Certified correlations of the spin-(1, ½) XXZ chain with rhombic anisotropy

Each cell n ∈ ℤ has spins aₙ and bₙ of lengths 1 and ½ (ħ = 1), and

H = Σₙ [aˣₙbˣₙ + aʸₙbʸₙ + bˣₙaˣₙ₊₁ + bʸₙaʸₙ₊₁ + 2 (aᶻₙbᶻₙ + bᶻₙaᶻₙ₊₁) − 0.25 [(aˣₙ)² − (aʸₙ)²]].

Bound the mean of O = aˣₙbˣₙ, averaged over n, in every ground state, and then other correlations.

Bounds, including those on probabilities, are rounded outwards (lower ones down, upper ones up). Widths and probabilities come from the printed bounds.

The spectrum of O runs from −0.5 to 0.5. A matrix-product state of bond dimension χ = 32 has energy at most U = −2.2621 per cell. A ground state of H is a trial state for H + tΣₙO, so if that operator's energy is at least L(t), then t⟨O⟩ ≥ L(t) − U.

For t = 0.5, that operator is the sum of the translates of

K = 0.59 (aˣ₁bˣ₁ + aʸ₁bʸ₁) + 0.41 (aˣ₂bˣ₂ + aʸ₂bʸ₂) + 0.64 (bˣ₁aˣ₂ + bʸ₁aʸ₂) + 0.36 (bˣ₂aˣ₃ + bʸ₂aʸ₃) + 0.86 aᶻ₁bᶻ₁ + 1.14 aᶻ₂bᶻ₂ + 1.83 bᶻ₁aᶻ₂ + 0.17 bᶻ₂aᶻ₃ − 0.04 [(aˣ₁)² − (aʸ₁)²] − 0.22 [(aˣ₂)² − (aʸ₂)²] + 0.01 [(aˣ₃)² − (aʸ₃)²] + 0.35 aˣ₁bˣ₁ + 0.15 aˣ₂bˣ₂.

The sectors of K begin at −2.3674 for even parity under Π(−1)^(s − m) and −2.336 for odd. So ⟨O⟩ ≥ (−2.368 + 2.2621)/0.5 ≥ −0.212.

For t = −1, take

K = 0.395 (aˣ₁bˣ₁ + aʸ₁bʸ₁) + 0.605 (aˣ₂bˣ₂ + aʸ₂bʸ₂) + 0.41 (bˣ₁aˣ₂ + bʸ₁aʸ₂) + 0.59 (bˣ₂aˣ₃ + bʸ₂aʸ₃) + 0.03 aᶻ₁bᶻ₁ + 1.97 aᶻ₂bᶻ₂ + 1.365 bᶻ₁aᶻ₂ + 0.635 bᶻ₂aᶻ₃ − 0.015 [(aˣ₁)² − (aʸ₁)²] − 0.2 [(aˣ₂)² − (aʸ₂)²] − 0.035 [(aˣ₃)² − (aʸ₃)²] − 0.37 aˣ₁bˣ₁ − 0.63 aˣ₂bˣ₂.

The sectors of K begin at −2.1741 for even parity and −2.1742 for odd. So ⟨O⟩ ≤ (−2.175 + 2.2621)/(−1) ≤ −0.087.

Averaged over translations, any state's density matrix on the consecutive sites a₁, b₁, a₂, b₂, a₃, b₃ (written a₁…b₃) has equal marginals on its first and last four spins. Minimizing the energy over all such matrices, at round values of t picked with hindsight from the optimization below, gives:

t | L(t) | ⟨O⟩
−1 | −2.169 | ≤ −0.093
−0.5 | −2.208 | ≤ −0.108
−0.2 | −2.2405 | ≤ −0.108
0.1 | −2.2805 | ≥ −0.184
0.2 | −2.2955 | ≥ −0.167
0.5 | −2.346 | ≥ −0.168

With t optimized for each side, and shown rounded, the interval closes as follows. Each row rests on separate certificates, which are not printed. Widths are fractions of the operator's spectral range.

best cluster tried of each length, by L(0) | L(0) | best t (lower, upper) | ⟨O⟩ | width | time
a₁b₁a₂ | −2.327 | 1.13, −1.23 | −0.270 to −0.075 | 20% | 0.03 s
a₁…b₂ | −2.312 | 1.08, −1.067 | −0.270 to −0.080 | 19% | 0.06 s
a₁…a₃ | −2.276 | 0.55, −0.55 | −0.198 to −0.100 | 9.8% | 0.2 s
a₁…b₃ | −2.2663 | 0.31, −0.32 | −0.164 to −0.111 | 5.3% | 1 s

Without any U, a₁…b₃ allows −0.5 to 0.5; with U = −2.015 (χ = 1), −0.358 to 0.062; with U = −2.2595 (χ = 2), −0.172 to −0.104.

The same method bounds other means. The last two columns, from the density matrix that gives L(0) and from the trial state, are uncertified.

operator | spectral range | proved on a₁…b₃ | width | at L(0) | trial state
aˣₙbˣₙ + aʸₙbʸₙ | 1.414 | −0.292 to −0.204 | 6.2% | −0.248 | −0.242
aᶻₙbᶻₙ | 1 | −0.450 to −0.411 | 3.9% | −0.432 | −0.437
(aˣₙ)² − (aʸₙ)² | 2 | 0.085 to 0.224 | 7.0% | 0.156 | 0.128
(aᶻₙ)² | 1 | 0.918 to 0.953 | 3.5% | 0.937 | 0.941
aˣₙbˣₙ | 1 | −0.164 to −0.111 | 5.3% | −0.137 | −0.130
aʸₙbʸₙ | 1 | −0.132 to −0.090 | 4.2% | −0.111 | −0.112
aˣₙaˣₙ₊₁ | 2 | 0.031 to 0.154 | 6.2% | 0.090 | 0.053
aᶻₙaᶻₙ₊₁ | 2 | 0.797 to 0.886 | 4.5% | 0.846 | 0.859
aʸₙaʸₙ₊₁ | 2 | −0.040 to 0.038 | 3.9% | −0.005 | 0.017

These averages over n have consequences. The spin aₙ has z component 0 with mean probability 4.7 to 8.2%. The sign of ⟨aʸₙaʸₙ₊₁⟩ stays open.